A screened interlayer exciton in a magnetic field

For layers 0.5 apart with screening length r₀ = 1, the attraction is modelled as v = ∫₀^∞ e^(−t) dt/√(r² + 0.25 + t²). In excitonic units the relative motion in the continuum plane has H = −½∇² + V, with V = −v + 0.00125r² for equal masses and zero pseudomomentum in a field B = 0.1. Enclose E, the second level with angular momentum m = 1.

Bounds are rounded outwards (lower ones down, upper ones up), and coefficients so as to lower each tangent and raise the parabola. Gaps and percentages come from the printed numbers.

On radial functions, with measure r dr, H = −½(d²/dr² + (1/r)d/dr) + 0.5/r² + V. Near 0, v ≈ 1.184, and far out v ≈ 1/r − 1.125/r³. Since V ≥ −1/r, the Coulomb level with one node, n = 5/2, gives E ≥ −1²/(2·2.5²) = −2/25. V is convex in 1/r, so it lies above its tangent at r = 5, 0.0816 − 1.216/r. Hence E ≥ 0.0816 − 1.216²/(2·2.5²) ≥ −0.0367. V is concave in r², so it lies below the parabola −0.1871 + 0.002255r² that touches at r = 7.8. Its frequency is ω = √0.00451, so E ≤ −0.1871 + 4ω ≤ 0.0816.

Some values, each from the unrounded v:
r | r·v | V | tangent | parabola
0.2 | 0.227 | −1.13 | −6.00 | −0.187
0.7 | 0.587 | −0.838 | −1.66 | −0.186
2 | 0.859 | −0.425 | −0.526 | −0.178
3 | 0.919 | −0.295 | −0.324 | −0.167
5 | 0.964 | −0.162 | −0.162 | −0.131
7 | 0.980 | −0.0787 | −0.0921 | −0.0766
10 | 0.990 | 0.0260 | −0.0400 | 0.0384
20 | 0.997 | 0.450 | 0.0208 | 0.715
30 | 0.999 | 1.09 | 0.0411 | 1.84

Temple's E ≥ ⟨H⟩ − variance/(ρ − ⟨H⟩) needs a floor ρ under all but two levels of m = 1. The tangent at r = 7, with n = 7/2, gives 0.1785 − 1.802²/(2·3.5²) ≥ 0.0459. Counting nodes in a staircase below V gives ρ = 0.142.

Lehmann's and Ritz's bounds from r (1 + αr)exp(−αr), with a geometric sequence of α chosen afresh in each row. The moments (uncertified) are Ritz's, and the variance is that of the mixture with the highest Temple bound. Gaps are relative to the last ⟨v⟩.
functions | first α | ratio | ⟨r⟩ | ⟨v⟩ | variance | lower | upper | gap/⟨v⟩ | seconds, given the α
2 | 0.54 | 1.2 | 7.45 | 0.180 | 0.0013 | 0.017 | 0.029 | 0.062 | 0.02
3 | 0.63 | 1.2 | 6.87 | 0.192 | 5.1e-4 | 0.0194 | 0.0236 | 0.022 | 0.02
4 | 0.7 | 1.2 | 6.75 | 0.193 | 2.3e-4 | 0.0208 | 0.0225 | 0.0088 | 0.02
6 | 0.4 | 1.2 | 6.73 | 0.193 | 6.6e-5 | 0.02181 | 0.02204 | 0.0012 | 0.03
9 | 0.5 | 1.2 | 6.72 | 0.193 | 4.9e-6 | 0.021958 | 0.021980 | 1.1e-4 | 0.04
13 | 0.4 | 1.2 | 6.72 | 0.193 | 2.4e-7 | 0.0219756 | 0.0219771 | 7.8e-6 | 0.05
18 | 0.2 | 1.2 | 6.72 | 0.193 | 4.4e-8 | 0.02197648 | 0.02197683 | 1.8e-6 | 0.07

So 0.02197648 ≤ E ≤ 0.02197683. Half of the variance comes from r < 13 with two functions, and from r < 12 with 18. Relative to ⟨v⟩, the earlier lower bounds fall short of the best upper one by 53% (Coulomb) and 30% (tangent).

Varying r₀:
r₀ | tangent | parabola | lower | upper
0.35 | −0.0421 | 0.0799 | 0.00878 | 0.00879
0.7 | −0.0397 | 0.0806 | 0.01597 | 0.01598
1 | −0.0367 | 0.0816 | 0.02197 | 0.02198
1.4 | −0.0327 | 0.0831 | 0.02930 | 0.02931
2.8 | −0.0182 | 0.0895 | 0.04954 | 0.04955